Completing the square for LiH₂⁴⁺ as a bent triatomic

Nuclei 1–3, of charges 3, 1, 1, are fixed in the xy plane with R₁₂ = 0.8, R₂₃ = 1.2 and an angle of 150° at 2, which the x axis bisects. An electron in ℝ³, at distances r₁, r₂, r₃ from them, has H = −½Δ − 3/r₁ − 1/r₂ − 1/r₃ in atomic units. We bound its ground energy E from below by an inequality that holds point by point.

Bounds are rounded outwards (lower ones down, upper ones up), and the proved floor on W also leaves a small margin. Gaps, and the percentages of them closed, come from the printed numbers.

For any real vector field F, ‖∇ψ + Fψ‖² ≥ 0 shows that E is at least the infimum of W = V + ½div F − ½|F|², V being H's potential. With unit vectors uᵢ pointing away from the nuclei, div uᵢ = 2/rᵢ. So F = 3u₁ + u₂ + u₃ cancels V exactly, but reaches |F| = 5 far away and proves only E ≥ −12.5.

The point group is Cs, and no two sites are equivalent. The distances are
site | to 1 | to 2 | to 3
1 | 0 | 0.8 | 1.93
2 | 0.8 | 0 | 1.2
3 | 1.93 | 1.2 | 0

Keep those cusps but let F = Σ fᵢuᵢ weaken with tᵢ = rᵢ/(rᵢ + 1). Then V + ½div F = Σ [(fᵢ − Zᵢ)/rᵢ + ½uᵢ·∇fᵢ], Zᵢ being the charges. Tuning the coefficients, and then searching among round ones nearby, gives
f₁ = 3 − 1.5t₁ − 2t₁² + 4t₁t₂,
f₂ = 1 − 3.5t₂ − 2t₂² + 2t₂t₁ + 4t₂t₃,
f₃ = 1 − 0.5t₃ − 1.5t₃² − 0.5t₃t₁.
Far away every t is 1, so Σ fᵢ = 3.5 + 1.5 + (−1.5) = 3.5 and W = −6.125. At some nearer points, in floating point, with W from the two rounded columns before it:
point | all tᵢ | all fᵢ | V + ½div F | ½F² | W
centroid | 0.47 0.18 0.51 | 2.17 0.85 0.23 | −3.055 | 3.153 | −6.208
midway 1–2 | 0.29 0.29 0.61 | 2.73 0.70 0.05 | −3.304 | 1.982 | −5.286
midway 2–3 | 0.58 0.38 0.38 | 2.34 0.40 0.49 | −3.156 | 2.530 | −5.686
midway 1–3 | 0.49 0.24 0.49 | 2.26 0.75 0.27 | −2.998 | 3.206 | −6.204
1 beyond 1, seen from the centroid | 0.50 0.64 0.75 | 3.03 0.49 −0.39 | −0.754 | 4.884 | −5.638
At a nucleus W stays finite, but can depend on the direction of approach: −6.05 ± 0.43 at 1, −5.51 ± 0.91 at 2 and −5.34 ± 0.84 at 3. The lowest value that a search finds is −6.698, at the distances 0.43, 0.88, 1.8 from the nuclei. Points prove nothing between them, so interval arithmetic covers space, up to symmetry, with about 30000 boxes, and proves W ≥ −6.71 in all of them and beyond. Hence E ≥ −6.71.

W is concave in the coefficients, so tuning them is a convex problem. The proved floors below come from unrounded coefficients, tuned with a penalty on their size and a margin far away to spare boxes; the last column is the optimum without those, on sample points and uncertified. If ten million boxes give no proof, the penalty is raised, and the table counts only the last try. Gaps are measured from the top of −6.324 ≤ E ≤ −6.291, which 13 Sturmian shells give in 1.6 s.
terms in fᵢ | coefficients | E ≥ | gap/(−E) | boxes | time | optimum
tᵢ | 3 | −8.96 | 42% | 7000 | 0.6 s | −8.91
up to tᵢ² | 6 | −7.19 | 14% | 20000 | 0.3 s | −7.17
up to tᵢ⁴ | 12 | −7.02 | 12% | 90000 | 0.5 s | −7.00
up to tᵢ², tᵢtⱼ | 12 | −6.59 | 4.8% | 100000 | 0.7 s | −6.56
up to tᵢ³, tᵢtⱼ | 15 | −6.48 | 3.0% | 100000 | 1.2 s | −6.47
up to tᵢ⁴, tᵢtⱼ, tᵢ²tⱼ, tᵢtⱼ² | 30 | −6.329 | 0.60% | 9000000 | 14 s | −6.328

From the optimum −7.17, two more powers of tᵢ close 19% of the gap, and the products tᵢtⱼ instead close 69%. Leaving out one product lowers the optimum −6.56 to −6.81 for t₁t₂ (0.8 apart) and −6.63 for t₂t₃ (1.2 apart), but widens the fourth row's optimal gap by under a fifth for t₁t₃ (1.93 apart).